The best order of 6 unequal line charges in a linear harmonic trap

6 classical particles move on the x axis: 1 of kind A (charge q = 1, trap energy 2x²), 2 of kind B (charge q = 2, trap energy 2x²), 2 of kind C (charge q = 3, trap energy 2x²) and 1 of kind D (charge q = 4, trap energy 0.5x²). A pair at distance r adds −qq′ ln r. Find the order in the ground state, and enclose its energy E₀.

Bounds, including the cost of other orders, are rounded outwards (lower ones down, upper ones up), and the closest rival's energy down and its slack up. Percentages come from the printed bounds.

Clusters first. Write each trap energy as kx²/2. The k total 21, so Lagrange's identity bounds the trap energy below by Σ_pairs kk′r²/42, and each pair can be minimized alone.
pair | number | energy | best r | minimum
AB | 2 | (8/21)r² − 2 ln r | 1.62 | 0.0349
AC | 2 | (8/21)r² − 3 ln r | 1.984 | −0.5558
AD | 1 | (2/21)r² − 4 ln r | 4.583 | −4.0890
BB | 1 | (8/21)r² − 4 ln r | 2.291 | −1.3165
BC | 4 | (8/21)r² − 6 ln r | 2.806 | −3.1911
BD | 2 | (2/21)r² − 8 ln r | 6.481 | −10.9507
CC | 1 | (8/21)r² − 9 ln r | 3.437 | −6.6112
CD | 2 | (2/21)r² − 12 ln r | 7.937 | −18.8588
So E₀ ≥ −85.45. The sum of a triple's three such pair energies has the minimum (certified as below) BAB −1.011 (×1), BAC −3.546 (×4), BAD −14.998 (×2), CAC −7.650 (×1), CAD −23.346 (×2), BBC −6.312 (×2), BBD −22.772 (×1), CBC −11.748 (×2), CBD −32.846 (×4), CCD −43.325 (×1). Each pair lies in 4 triples, and dividing the total by 4 gives E₀ ≥ −83.29. The 15 clusters of 4, divided by 6, give −79.99. The 6 clusters of 5, divided by 4, give −77.63.

In a fixed order each pair energy is convex in x′ − x, so it lies above its tangent at trial positions, a constant force qq′/r. The particles then decouple. With G the net force on one from the others, minimizing kx²/2 − Gx gives E ≥ E_trial − Σ (kx − G)²/(2k) for that whole order. Take CBABCD at −2.6, −1.1, −0.3, 0.4, 1.8, 6.7. For each later particle, a row gives the distance, the pair energy and the force on that particle.
C₁ | 1.5, −2.4328, 4 | 2.3, −2.4987, 1.304 | 3, −6.5917, 2 | 4.4, −13.3344, 2.045 | 9.3, −26.7602, 1.29
B₂ | 0.8, 0.4463, 2.5 | 1.5, −1.6219, 2.667 | 2.9, −6.3883, 2.069 | 7.8, −16.433, 1.026
A₃ | 0.7, 0.7133, 2.857 | 2.1, −2.2258, 1.429 | 7, −7.7836, 0.571
B₄ | 1.4, −2.0188, 4.286 | 6.3, −14.7244, 1.27
C₅ | 4.9, −19.0708, 2.449
particle | G | kx | slack
C₁ | −10.639 | −10.4 | 0.0071
B₂ | −4.262 | −4.4 | 0.0024
A₃ | −1.053 | −1.2 | 0.0027
B₄ | 1.968 | 1.6 | 0.017
C₅ | 7.38 | 7.2 | 0.0041
D₆ | 6.606 | 6.7 | 0.0044
The rows' pair energies sum to −51.6178 − 23.9969 − 9.2961 − 16.7432 − 19.0708, and the trap adds 45.3650. The minimum for CBABCD is therefore in [−75.398, −75.359].

trial for CBABCD | lower | upper | gap/(Σ_pairs qq′)
equal spacing 1.9 from −3.95, matched to the equilibrium | −114 | −43 | 78%
equilibrium rounded to 0.1 | −75.398 | −75.359 | 0.043%
equilibrium rounded to 0.01 | −75.3803 | −75.3787 | 0.0018%
equilibrium rounded to 0.001 | −75.3791632 | −75.3791607 | 2.7×10⁻⁶%
Here Σ_pairs qq′ = 91. Measured from the final upper bound, the cluster bounds leave 11%, 8.7%, 5.1% and 2.5%.

The closest rival, CBBACD, taken at −2.65, −1.13, −0.16, 0.52, 1.78, 6.63, has the unbalanced forces −0.028, 0.039, −0.039, −0.016, −0.027, 0.001, so it can't go below its energy less its slack, −75.161 − 0.001 = −75.162. Certifying all 90 orders (up to reflection) at their equilibria, in interval arithmetic, took 0.1 s. The table has the lowest 14 and the highest two.
rank | order | spacings | E, at least
1 | CBABCD | 1.54, 0.81, 0.71, 1.39, 4.83 | −75.3791617
2 | CBBACD | 1.52, 0.97, 0.68, 1.26, 4.85 | −75.161
3 | CABBCD | 1.50, 0.60, 0.93, 1.39, 4.83 | −74.11
4 | CCABBD | 1.64, 1.03, 0.75, 1.04, 4.81 | −74.02
5 | CCBABD | 1.62, 1.22, 0.64, 0.94, 4.84 | −73.42
6 | CBACBD | 1.54, 0.82, 0.90, 1.17, 4.80 | −73.20
7 | CBCABD | 1.52, 1.13, 0.80, 0.95, 4.84 | −72.41
8 | CABCBD | 1.50, 0.60, 1.14, 1.16, 4.80 | −71.85
9 | CACBBD | 1.51, 0.72, 1.13, 1.03, 4.81 | −71.71
10 | BCABCD | 1.14, 1.06, 0.73, 1.39, 4.84 | −71.62
11 | BCBACD | 1.12, 1.22, 0.68, 1.27, 4.86 | −71.35
12 | CCBBAD | 1.61, 1.22, 0.92, 0.56, 4.92 | −71.20
13 | CBBCAD | 1.52, 0.97, 1.16, 0.65, 4.92 | −70.86
14 | CBCBAD | 1.51, 1.12, 1.08, 0.55, 4.93 | −70.10
89 | ACDCBB | 0.46, 1.27, 1.61, 1.03, 0.99 | −22.43
90 | ABCDCB | 0.44, 0.93, 1.53, 1.40, 1.01 | −21.10
The first equilibrium's energy is at most −75.3791616. So −75.3791617 ≤ E₀ ≤ −75.3791616, and the ground state is CBABCD. Any inequivalent order costs at least 0.21 more, about 0.23% of Σ_pairs qq′.